Bound states of a network with five attractive vertices and one lead

The wires are AB, AC, AD, BJ, DG, FL, GI, GJ, IK, KL of length 1; EF of length 2; CE, GH, KN, LM of length 3. A half-infinite lead starts at J. A continuous ψ has the energy ∫ψ′² + Σαψ(vertex)², with α = −1 at B, C, F, K and L; α = 0 at G, H and J; α = 2 at A, D, E, I, M and N. Count the levels λ = −κ² below the continuum, and bound them.

Bounds on λ and κ are rounded outwards (lower ones down, upper ones up), and for the supersolution κ coth κℓ is rounded down and κ/sinh κℓ up. Percentages and factors come from the printed bounds, and are rounded up.

For given vertex values, named after the vertices, the least energy is approached with ψ linear on the wires and nearly constant on the leads:

5A² + B² + C²/3 + 4D² + 17E²/6 + F²/2 + 10G²/3 + H²/3 + 4I² + 2J² + 4K²/3 + 4L²/3 + 7M²/3 + 7N²/3 − 2AB − 2AC − 2AD − 2BJ − 2CE/3 − 2DG − EF − 2FL − 2GH/3 − 2GI − 2GJ − 2IK − 2KL − 2KN/3 − 2LM/3
= (1/3)(H − G)² + (7/3)(M − L/7)² + (7/3)(N − K/7)² + (B − A − J)² + (1/3)(C − 3A − E)² + 4(D − A/4 − G/4)² + (5/2)(E − 2A/5 − F/5)² + (2/5)(F − A/2 − 5L/2)² + 4(I − G/4 − K/4)² + (J − A − G)² − (3/4)(A + 5G/3 + 2L/3)² + (43/12)(G − 3K/43 + 10L/43)² + (613/602)(K − 567L/613)² − (8350/4291)L².

With two negative squares, there are exactly two negative levels.

Cutting every wire at its midpoint lowers all levels, and forcing ψ = 0 at a vertex's neighbours raises the lowest. Either way, each attractive vertex is left at the centre of a star, whose κ solves one equation.

vertex | cut star | pinned star
B | κ[2 tanh(κ/2)] = 1, κ ≤ 1.044 | unbound: Σ1/ℓ = 2 ≥ 1
C | κ[tanh(κ/2) + tanh(3κ/2)] = 1, κ ≤ 0.816 | unbound: Σ1/ℓ = 4/3 ≥ 1
F | κ[tanh(κ/2) + tanh(κ)] = 1, κ ≤ 0.888 | unbound: Σ1/ℓ = 3/2 ≥ 1
K, L | κ[2 tanh(κ/2) + tanh(3κ/2)] = 1, κ ≤ 0.693 | unbound: Σ1/ℓ = 7/3 ≥ 1

So λ₁ ≥ −1.09. No pinned star binds, though the network does.

For given vertex values, the least energy plus κ²∫ψ² is a quadratic form. Its matrix Q has the diagonal α + κ×(leads) + Σκ coth κℓ and the off-diagonals −κ/sinh κℓ. At κ = 0.57, (κ coth κℓ, κ/sinh κℓ) is (1.106, 0.948) for ℓ = 1; (0.699, 0.407) for ℓ = 2; (0.608, 0.214) for ℓ = 3. Rounded down and applied to (2, 4, 5, 2, 7, 53, 4, 2, 7, 3, 26, 42, 4, 3), Q gives

A: 5.318×2 − 0.948×(4 + 5 + 2) = 0.208
B: 1.212×4 − 0.948×(2 + 3) = 0.108
C: 0.714×5 − 0.948×2 − 0.214×7 = 0.176
D: 4.212×2 − 0.948×(2 + 4) = 2.736
E: 3.307×7 − 0.214×5 − 0.407×53 = 0.508
F: 0.805×53 − 0.407×7 − 0.948×42 = 0
G: 3.926×4 − 0.948×(2 + 7 + 3) − 0.214×2 = 3.9
H: 0.608×2 − 0.214×4 = 0.36
I: 4.212×7 − 0.948×(4 + 26) = 1.044
J: 2.782×3 − 0.948×(4 + 4) = 0.762
K: 1.820×26 − 0.948×(7 + 42) − 0.214×3 = 0.226
L: 1.820×42 − 0.948×(53 + 26) − 0.214×4 = 0.692
M: 2.608×4 − 0.214×42 = 1.444
N: 2.608×3 − 0.214×26 = 2.26

Such a positive vector with no negative row (a supersolution) makes Q positive semidefinite, so λ₁ ≥ −0.3249. In general Q has one negative pivot for each level below −κ². Take the pivots from A to N.

At κ = 0.562 they are 5.31, 1.04, 0.508, 3.93, 3.20, 0.746, 3.68, 0.589, 3.96, 1.54, 1.58, 0.028, 0.940, 0.906, and at 0.561 the negative one is N's −0.54, so −0.3159 ≤ λ₁ ≤ −0.3147.
At κ = 0.22 they are 5.05, 0.837, 0.156, 3.42, 2.23, 0.443, 3.13, 0.350, 3.69, −0.078, 1.31, 0.049, 0.407, 0.067, and at 0.219 the negative ones are J's −0.086 and L's −0.086, so −0.04840 ≤ λ₂ ≤ −0.04796.

Against those upper bounds, κ² of the deepest cut stars overstates the binding energies by at most a factor of 3.5 and a factor of 17, and the supersolution, with κ set just above the numerical ground state's, overstates the first by at most 3.3%.